Weighted clusters for a compass–Heisenberg-type model on the simple cubic lattice, J = 0.5

Spins 1/2 with Pauli matrices σ = (X, Y, Z) sit on the infinite simple cubic lattice. Its 3D cell has two sites (A1, A2), and A2(0,0,−1) is A2 shifted by (0,0,−1) cells. Each cell's six bonds are equivalent, with K = 1: x-bonds A1–A2(0,0,−1), A1–A2(−1,0,−1), A1–A2(−1,1,−1); y-bonds A1–A2, A1–A2(0,1,0), A1–A2(−1,1,0).
H = Σ K σᵞᵢσᵞⱼ + J Σ σᵢ·σⱼ counts each bond once, with J = 0.5. Here γ is the bond's own axis. Bound the ground-state energy per site, e.

Bounds are rounded outwards (lower ones down, upper ones up). Unless stated otherwise, gaps and percentages come from the printed numbers.

Let k be the mean of ⟨σᵞσᵞ⟩ over the bonds and c that of ⟨σ·σ⟩ over the bonds. Then e = 3k + 1.5 c. A symmetry that permutes the bonds' axes permutes X, Y and Z with them, by a rotation that includes time reversal if the permutation is odd. One bond is diagonal in Bell states, with levels −2.5, −0.5, 1.5, 1.5. Term by term, e ≥ −3 × 2.5 = −7.5000.

Any state bounds e from above. These repeat a unit along the given cell vectors, perhaps with commuting or disjoint gates on top, so that interval arithmetic can evaluate them on the infinite lattice.
optimized unit | repeated by | e ≤
two unentangled spins | (1,0,0) (0,1,0) (0,0,1) | −3 + 10⁻⁶
two spins with 6 commuting gates exp(−iθSᶻSᶻ), one a bond, in local axes | (1,0,0) (0,1,0) (0,0,1) | −3.3357
one 16-site cluster | (2,−1,0) (1,0,2) (0,2,0) | −3.2053
one 16-site cluster joined by four 4-site gates | (2,−1,0) (1,0,2) (0,2,0) | −3.2939

For Anderson's cluster bound, spread one cell's total couplings, 6 for k and 3 for c, over the matching terms in a cluster, to make an operator W. Averaged over its symmetry copies, ⟨W⟩ = 2e in the ground state, so e ≥ λ/2 for its lowest eigenvalue λ. The weights can be tuned, and other terms added with weights that cancel over equivalent places, since neither changes that average. These are six of 48 clusters tried with tuned weights, each the best trade-off of bound and simplicity in its size range, except III, picked as a weaker contrast:
I, A1 with four of its six neighbours: A1, A2(−1,0,−1), A2(−1,1,−1), A2, A2(0,1,0)
II, A1 with its six neighbours: A1, A2, A2(0,1,0), A2(0,0,−1), A2(−1,1,0), A2(−1,0,−1), A2(−1,1,−1)
III, a hexagon with two of its 20 neighbours: A1, A2, A1(0,−1,0), A2(−1,0,0), A1(−1,0,0), A2(−1,1,0), A1(0,0,1), A2(−1,0,−1)
IV, A1 with its six neighbours and two further sites: A1, A2(−1,1,0), A2(−1,0,−1), A2(−1,1,−1), A2(0,0,−1), A2, A2(0,1,0), A1(0,0,−1), A1(0,−1,−1)
V, A1 with its six neighbours and four further sites: A1, A2(−1,1,0), A2(−1,0,−1), A2(−1,1,−1), A2(0,0,−1), A2, A2(0,1,0), A1(−1,0,0), A1(−1,1,0), A1(0,0,1), A1(0,1,1)
VI, A1 with its six neighbours and six further sites: A1, A2(−1,1,0), A2(−1,0,−1), A2(−1,1,−1), A2(0,0,−1), A2, A2(0,1,0), A1(−1,0,0), A1(−1,1,0), A1(0,0,−1), A1(0,−1,−1), A1(0,0,1), A1(0,1,1)

The table has certified lower bounds on e, with the number of free weights in brackets. The gap is from a row's best bound to the best trial state's energy, relative to that energy's magnitude, 3.3357.
cluster | sites | bonds | equal weights | tuned weights | added pair terms | added four-site terms | gap | seconds
I | 5 | 4 | −4.1094 | none free | −4.0684 (1) | none free | 22% | <0.1
II | 7 | 6 | −3.8014 | none free | −3.7333 (1) | none free | 12% | 0.1
III | 8 | 12 | −4.1528 | −4.1528 (2) | −4.1352 (6) | −4.1318 (12) | 24% | 0.6
IV | 9 | 10 | −4.1794 | −3.7565 (10) | −3.6383 (50) | not run | 9.1% | 3
V | 11 | 14 | −4.1025 | −3.7090 (14) | −3.5752 (79) | not run | 7.2% | 29
VI | 13 | 18 | −3.9926 | −3.6731 (18) | not run | not run | 10% | 16
On V, tuned weights close 51% of the gap from −4.1025 and added pair terms 17%. The 7 sites of II beat the 8 of III by 0.3985.

Number the sites of V from 1 to 11. Each row's terms share its weight evenly.
for | terms | equal weight | mean in a ground state of that W | tuned weight
k | 1–2 | 3/7 | −0.330 | 1.81
k | 1–3, 1–4 | 6/7 | −0.700 | 1.42
k | 1–5 | 3/7 | −0.793 | 0.52
k | 1–6, 1–7 | 6/7 | −0.334 | 1.11
k | 2–8, 2–9 | 6/7 | −0.394 | 0.22
k | 2–10, 2–11 | 6/7 | −0.675 | 0.86
k | 3–8, 4–9 | 6/7 | −0.896 | −0.07
k | 6–10, 7–11 | 6/7 | −0.909 | 0.13
c | 1–2 | 3/14 | −1.198 | 0.29
c | 1–3, 1–4 | 3/7 | −1.127 | 0.75
c | 1–5 | 3/14 | −1.295 | 0.4
c | 1–6, 1–7 | 3/7 | −1.253 | 0.75
c | 2–8, 2–9 | 3/7 | −1.367 | 0.34
c | 2–10, 2–11 | 3/7 | −1.189 | 0.27
c | 3–8, 4–9 | 3/7 | −1.984 | 0.11
c | 6–10, 7–11 | 3/7 | −2.039 | 0.09
Equal weights let k be −0.909 on 6–10 but −0.330 on the equivalent 1–2. Tuning gives these two terms the weights 0.065 and 1.8, and both means become −0.593 in a mixture of the tuned W's lowest states. With these rounded weights, interval Cholesky factorization proves W ≥ −7.4180, so e ≥ −3.7090.

That optimum still tells apart operators that the lattice makes equivalent. Added terms equalize the sets (a), (b) and (c) in turn, each the best of up to four tried, using 29 of the 65 further free weights.
set | added terms | mean just before its turn | weight
(a) | X₁X₈, X₁X₉ | 0.417 | −0.65
(a) | Y₁Y₈, Y₁Y₉ | 0.486 | −0.64
(a) | X₂X₆, X₂X₇ | 0.429 | −0.09
(a) | Y₂Y₆, Y₂Y₇ | 0.557 | 0.4
(a) | X₃X₄ | 0.670 | 0.28
(a) | Y₃Y₄ | 0.412 | −0.03
(a) | X₃X₅, X₄X₅ | 0.674 | 0.67
(a) | Y₃Y₅, Y₄Y₅ | 0.418 | 0.02
(a) | X₆X₇ | 0.475 | −0.03
(a) | Y₆Y₇ | 0.605 | 0.17
(a) | X₈X₉ | 0.479 | −0.02
(a) | Y₈Y₉ | 0.573 | −0.02
(a) | X₁₀X₁₁ | 0.701 | 0.01
(a) | Y₁₀Y₁₁ | 0.385 | −0.07
(b) | X₁X₁₀, X₁X₁₁ | 0.451 | −0.43
(b) | Y₁Y₁₀, Y₁Y₁₁ | 0.449 | −0.74
(b) | X₂X₃, X₂X₄ | 0.503 | 0.22
(b) | Y₂Y₃, Y₂Y₄ | 0.503 | 0.16
(b) | X₃X₆, X₄X₇ | 0.536 | 0.2
(b) | Y₃Y₆, Y₄Y₇ | 0.537 | 0.15
(b) | X₅X₆, X₅X₇ | 0.538 | 0.28
(b) | Y₅Y₆, Y₅Y₇ | 0.535 | 0.27
(b) | X₈X₁₀, X₉X₁₁ | 0.506 | −0.01
(b) | Y₈Y₁₀, Y₉Y₁₁ | 0.499 | −0.1
(c) | Z₁Z₂ | −0.187 | −0.09
(c) | Z₁Z₃, Z₁Z₄ | −0.187 | −1.04
(c) | Z₁Z₅ | −0.189 | −0.56
(c) | Z₁Z₆, Z₁Z₇ | −0.187 | −0.45
(c) | Z₂Z₈, Z₂Z₉ | −0.176 | 0.02
(c) | Z₂Z₁₀, Z₂Z₁₁ | −0.176 | 0.05
(c) | Z₃Z₈, Z₄Z₉ | −0.173 | 1.03
(c) | Z₆Z₁₀, Z₇Z₁₁ | −0.173 | 1.04
The 16 earlier weights are now 0.81, 1.69, 0.94, 1.57, 0.17, 0.31, 0.23, 0.28, 0.59, 1.47, 0.74, 1.24, 0.02, −0.03, −0.51, −0.52. With this rounding, W ≥ −7.1701, so e ≥ −3.5851, a gain of 0.1239. With unrounded weights, the three steps bring 71.4%, 21.2% and 7.4% of the gain. The table's −3.5752 comes from a separate certificate, with all 79 free weights tuned to seven decimals.

The best lower bound is the table's entry for V with added pair terms, whose certificate isn't printed. So −3.5752 ≤ e ≤ −3.3357, which is 0.3357 to 0.5752 below the unentangled state's −3. Diagonalizing 16 sites with periods (2,−1,0) (1,0,2) (0,2,0) gives an uncertified −3.5037.
uncertified mean | optimum of cluster V | best trial state | difference × coefficient in e
k | −0.5515 | −0.5299 | 0.0648
c | −1.2803 | −1.1641 | 0.1743
The last column adds up to 0.2391, which differs from cluster V's gap of 0.2395 owing to rounding.

Retuning cluster V, without added terms, at other values of J gives these bounds, beside its uncertified means:
J | e ≥ | k | c
−0.1 | −1.8376 | −0.62 | −0.04
0.1 | −2.2080 | −0.62 | −1.17
0.3 | −2.9445 | −0.60 | −1.26
0.7 | −4.4852 | −0.59 | −1.30
0.9 | −5.2675 | −0.58 | −1.31
1.3 | −6.8418 | −0.57 | −1.32
Used as a trial state at another J, the original ground state has energy e + (3c)(J − 0.5), which can't be below that row's bound. Since e ≤ −3.3357, J = 1.3 gives c ≥ (−6.8418 + 3.3357)/2.4 ≥ −1.461 and J = 0.1 gives c ≤ (−2.2080 + 3.3357)/(−1.2) ≤ −0.939.